Ising model on the square bilayer, with J₁, J₁′, W and h

The infinite square bilayer consists of the integer points (x, y, z) with z = 0 or 1, with metric R² = x² + y² + z². Each site has a spin σ = ±1, and H = Σ J σᵢσⱼ + Σ W σᵢσⱼσₖ − Σ h σᵢ, counting each pair once, with couplings labelled by symmetry class. W acts on every image of the right triangle (0,0,0), (1,0,0), (0,1,0) (4 per site).

class | R² | example | pairs per site
1 | 1 | (0,0,0) to (1,0,0), Δz = 0 | 2
1′ | 1 | (0,0,0) to (0,0,1), Δz = ±1 | 1/2

Bound the ground-state energy per site, E₀, for (J₁, J₁′, W, h) = (4, 1, 1, 17), (4, −2, 1, 18) and (3, −1, 1, 1).

With spatial averages M = ⟨σ⟩, C = ⟨σᵢσⱼ⟩ and T = ⟨σᵢσⱼσₖ⟩, the energy per site is E = 2J₁C₁ + (1/2)J₁′C₁′ + 4WT − hM. An inequality that holds in every state of a small cluster can be averaged over all the cluster's symmetry images. That makes it a linear constraint on these moments in any configuration, periodic or not. Below, a, b, c, … are the values on a cluster's sites, in order, and brackets give the classes of their pairs. Each step adds a constraint that the last optimum violates, and minimizes E again. The steps were picked from a wider search, with the final certificate known.

For (4, 1, 1, 17), E = −17M + 8C₁ + (1/2)C₁′ + 4T. Term by term, E ≥ −59/2 at the moments (M, C₁, C₁′, T) = (1, −1, −1, −1).
On the pair a (0,0,0), b (1,0,0) [in class 1], L₁ = ⟨(1−a)(1−b)⟩ = 1 − 2M + C₁ ≥ 0. It was −2 at the last optimum; now linear programming gives E ≥ −27/2 at (1, 1, −1, −1).
On (0,0,0), (0,0,1) [in class 1′], L₂ = ⟨(1−a)(1−b)⟩ = 1 − 2M + C₁′ ≥ 0. It was −2; now E ≥ −25/2 at (1, 1, 1, −1).
On the right triangle a (0,0,0), b (1,0,0), c (0,1,0), add these lines, whose means follow the arrows:
  −(b + c) → −2M
  −(ab + ac) → −2C₁
  2abc → 2T
Over 2³ states the least sum is −2, so L₃ = 1 − M − C₁ + T ≥ 0. It was −2, but (1/3, −1/3, −1/3, −1) still reaches −25/2.
On the square a (0,0,0), b (1,0,0), c (0,1,0), d (1,1,0), add:
  ab + ac + bd + cd → 4C₁
  2(abc + abd + acd + bcd) → 8T
Over 2⁴ states the least sum is −4, so L₄ = 1 + C₁ + 2T ≥ 0. It was −4/3; now E ≥ −21/2 at (1/2, 0, 0, −1/2).
The certificate is E + 21/2 = (15/2)L₁ + (1/2)L₂ + L₃ + (3/2)L₄, in which no term is negative. From above, a search of periodic cells suggests σ = −1 only at (0,0,0), (0,1,1), with periods (2,0,0), (0,2,0) (8-site cell). Per cell 8 of 16 and 2 of 4 pairs are antiparallel, which matches the optimum, so E₀ = −21/2.
Relative to the ordering energy (a uniformly random configuration’s energy minus this one’s), 21/2, the gap went 181%, 29%, 19%, 19%, 0, and dropping one constraint reopens it to 133% (L₁), 4.8% (L₂), 19% (L₃) or 19% (L₄). The simpler choice of σ = −1 only where x + y + z ≡ 0 mod 2 (4-site cell) has moments (0, −1, −1, 0), so the certificate's nonzero term is L₃ = 2, and it lies 2 above the lower bound.

For (4, −2, 1, 18), E = −18M + 8C₁ − C₁′ + 4T. With L₁ to L₄, E ≥ −12 at (1/2, 0, 1, −1/2).
The certificate is E + 12 = (33/4)L₁ + (3/2)L₃ + (5/4)L₄ + (1 − C₁′). Take σ = −1 only at (0,0,0), (0,0,1), with periods (2,0,0), (0,2,0) (8-site cell). Per cell 8 of 16 and 0 of 4 pairs are antiparallel, which matches the optimum, so E₀ = −12.
Relative to the ordering energy, 12, dropping one constraint reopens the gap to 125% (L₁), 25% (L₃) or 14% (L₄). For general couplings the multipliers are (4J₁ − 4W + 3h)/8 on L₁, (4W + h − 4J₁)/4 on L₃, (4J₁ + 12W − h)/8 on L₄ and −J₁′/2 on (1 − C₁′). Varying h alone, the proof holds for 12 ≤ h ≤ 28. Below 12 the structure is beaten by σ = −1 only where x + y ≡ 0 mod 2 (4-site cell), with moments (0, −1, 1, 0). Above 28 it is beaten by σ = +1 everywhere, with moments (1, 1, 1, 1).

For (3, −1, 1, 1), E = −M + 6C₁ − (1/2)C₁′ + 4T. With L₁ to L₄, E ≥ −13/2 at (0, −1, 1, 0).
The certificate is E + 13/2 = (1/2)L₁ + 2L₄ + (7/2)(1 + C₁) + (1/2)(1 − C₁′). Take σ = −1 only where x + y ≡ 0 mod 2 (4-site cell). Per cell 8 of 8 and 0 of 2 pairs are antiparallel, which matches the optimum, so E₀ = −13/2.
Relative to the ordering energy, 13/2, dropping one constraint reopens the gap to 15% (L₁) or 62% (L₄). As T = (1/2)L₄ − (1/2)(1 + C₁), any configuration within ε of E₀ has −(1/7)ε ≤ T ≤ (1/4)ε.

The searches whose results were kept took 0.5 s.